Delsarte–Yudin and Cohn–Woo three-point bounds for 22 axes on ℝP³ with the long-range repulsion −√r

N = 22 undirected axes in ℝ⁴ act as classical particles. Two at an angle θ have the distance r = sin θ. (As unit quaternions they are orientations of a rigid body, and θ is half the rotation angle.) The energy E sums −√r over all 231 pairs, and E₀ is its minimum.

Bounds are rounded outwards (lower ones down, upper ones up). The percentages that pairs and triples leave or close come from the printed bounds, and shares of the slack are rounded so that they add up.

With t = cos²θ, a pair has f(t) = −(1 − t)^(1/4). The zonal polynomials of ℝP³ are P₁ = (4t − 1)/3, P₂ = (16t² − 12t + 1)/5, P₃ = (64t³ − 80t² + 24t − 1)/7, P₄ = (256t⁴ − 448t³ + 240t² − 40t + 1)/9, … By the addition theorem, each structure factor S_k = 1 + (1/11) Σ_pairs P_k(t) is a sum of squares. For h = Σ c_k P_k,
E = 242 c₀ − 11 h(1) + Σ_pairs (f − h) + 11 Σ_(k≥1) c_k S_k,
so E₀ ≥ 242 c₀ − 11 h(1) if h ≤ f and c₁, c₂, … ≥ 0.

Where should h touch f? The uniform moments are ⟨t^j⟩ = 1/4, 1/8, 5/64, 7/128, … If S₁ to S_m vanished, a particle's 21 partners would have Σ t^j = 22⟨t^j⟩ − 1 = 9/2, 7/4, 23/32, 13/64, … up to j = m. Rule m, the Gauss or Radau quadrature for these sums, puts w partners at each root t of a polynomial. As f's derivatives are nonnegative, its Hermite interpolant there is an h ≤ f. Each has c_k ≥ 0, and proves E₀ ≥ 11 Σ w f. The last column is the rule's own 1 + Σ w P_(m+1)(t), which no real configuration can make negative. All entries are calculated from the unrounded t and w.
m | polynomial | t (w) | f(t) | lower bound | S_(m+1)
1 | 14t − 3 | 3/14 (21) | −0.9415 | −217.49 | −2.5
2 | t(18t − 7) | 0 (9.43), 7/18 (11.57) | −1.000, −0.8842 | −216.2551 | −0.35
3 | 96t² − 42t + 1 | 0.025 (10.74), 0.412 (10.26) | −0.9936, −0.8756 | −216.2088 | 2.6
At m = 4, the rule has a root outside (0, 1). Rule 3 has S₅ = 0.96, S₆ = −0.37, S₇ = 2.0, S₈ = 1.0, S₉ = 1.0. Imposing S_k ≥ 0 up to k = 16 gives −216.2075.

For an explicit h of degree 3, round the nodes to 0.05, 0.05, 0.4, 0.4 (doubled where h is tangent). Calculated unrounded and shown to 6 decimals, f's divided differences are
order 0: −0.987259, −0.987259, −0.880112, −0.880112
order 1: 0.259805, 0.306134, 0.366713
order 2: 0.132368, 0.173084
order 3: 0.116332
h = −0.987259 + 0.259805(t − 0.05) + 0.132368(t − 0.05)² + 0.116332(t − 0.05)²(t − 0.4)
= −1.000034 + 0.251512t + 0.074202t² + 0.116332t³
= −0.918792 + 0.27945 P₁ + 0.06863 P₂ + 0.012724 P₃.
Here f − h = (t − 0.05)²(t − 0.4)² f⁽⁴⁾(ξ)/24 ≥ 0, h(1) = −0.557988 and E₀ ≥ −216.210.

Could real particles follow rule 3? Call its shells A, B. The polynomials ℓ_a = Σ ℓ_ak P_k that are 1 on shell a and 0 on the others are 0.4192 − 1.9382 P₁, 0.5808 + 1.9382 P₁. Sums of their products would be uniform averages, so a pair in shell c, at t, would carry 22 Σ ℓ_ak ℓ_bk P_k(t)/n_k − ℓ_a(1)δ_bc − ℓ_b(1)δ_ac triangles with the other sides a and b, where n_k = 1, 9 counts harmonics. The table uses the unrounded t and ℓ.
ab on c | Gram determinant (best signs) | count
AA on A | 0.932 | 4.153
AB on A | 0.57 | 5.589
BB on A | 0.281 | 4.669
AA on B | 0.57 | 5.853
AB on B | 0.281 | 4.889
BB on B | 0.293 | 4.369
The counts aren't all integers.

For three distinct particles x, y, z let u = x·y, v = x·z, p = y·z − uv and q = (1 − u²)(1 − v²). The zonal polynomials of the azimuths about x become Q₀ = 1, Q₁ = p, Q₂ = (3p² − q)/2, Q₃ = (5p³ − 3pq)/2, Q₄ = (35p⁴ − 30p²q + 3q²)/8, Q₅ = (63p⁵ − 70p³q + 15pq²)/8, … Averaged over triples, for i, j of the parity of k, M_k[i, j] = 20⟨u^i v^j Q_k⟩ + ⟨u^(i+j) (1 − u²)^k⟩ is positive semidefinite, by the same addition theorem, and the Gram determinant requires q ≥ p². A semidefinite program adds this up to total degree D, and interval arithmetic verifies its bound.
D | moments | nearest shells t (w) with w > 0.06, uncertified | lower bound | seconds
12 | 33 | 0 (5.3), 0.06 (5.7), 0.41 (10.1) | no gain | 0.2
16 | 63 | 0.0002 (3.6), 0.03 (6.4), 0.17 (1.1), 0.42 (9.8) | −216.2063 | 1.0
20 | 107 | 0.003 (5.4), 0.05 (4.9), 0.29 (2.1), 0.43 (8.6) | −216.20442 | 4.6
24 | 168 | 0.02 (10.4), 0.3 (2.2), 0.43 (8.5) | −216.20418 | 27
At D = 20 and 24 the partners aren't all resolved into sharp shells. Each t is a group's mean, and the rms spread about the means is 0.02 and 0.03.

The best of 1000 numerical descents has, numerically, 7 kinds of site, with t from 0 to 0.502. Its verified energy gives −216.20418 ≤ E₀ ≤ −216.19544. Random positions average −211.437, so the correlation energy (the amount that the upper bound saves) is 4.758. Pairs alone leave 0.25% of the correlation energy. Triples close 0% of that at D = 12, 10.0% at D = 16, 25.5% at D = 20 and 27.5% at D = 24, leaving 0.18%.

At D = 20 the gain over pairs (uncertified) falls to 62% without M₁, 63% without M₂, 75% without M₃, 84% without M₄ and 93% without M₅. It stays above 95% without any one of q ≥ p² and M₀. These tests don't cover the other constraints. At D = 24, S₁ to S₇ are 0, 0.00017, 0.0021, 2.7, 0.60, 0.26, 1.3 in the relaxed optimum (where 0 means under 10⁻⁴) and 3.0×10⁻⁵, 0.0015, 0.045, 2.7, 0.65, 0.30, 1.3 in the trial. On the trial, the certificate's slack comes from M₂ (45%), M₃ (16%), penalized triangles (10%), M₄ (10%), M₁ (7%) and smaller terms (12%). No pair's slack can exceed the gap, so interval bounds on it show that a ground state has every r ≥ 0.31.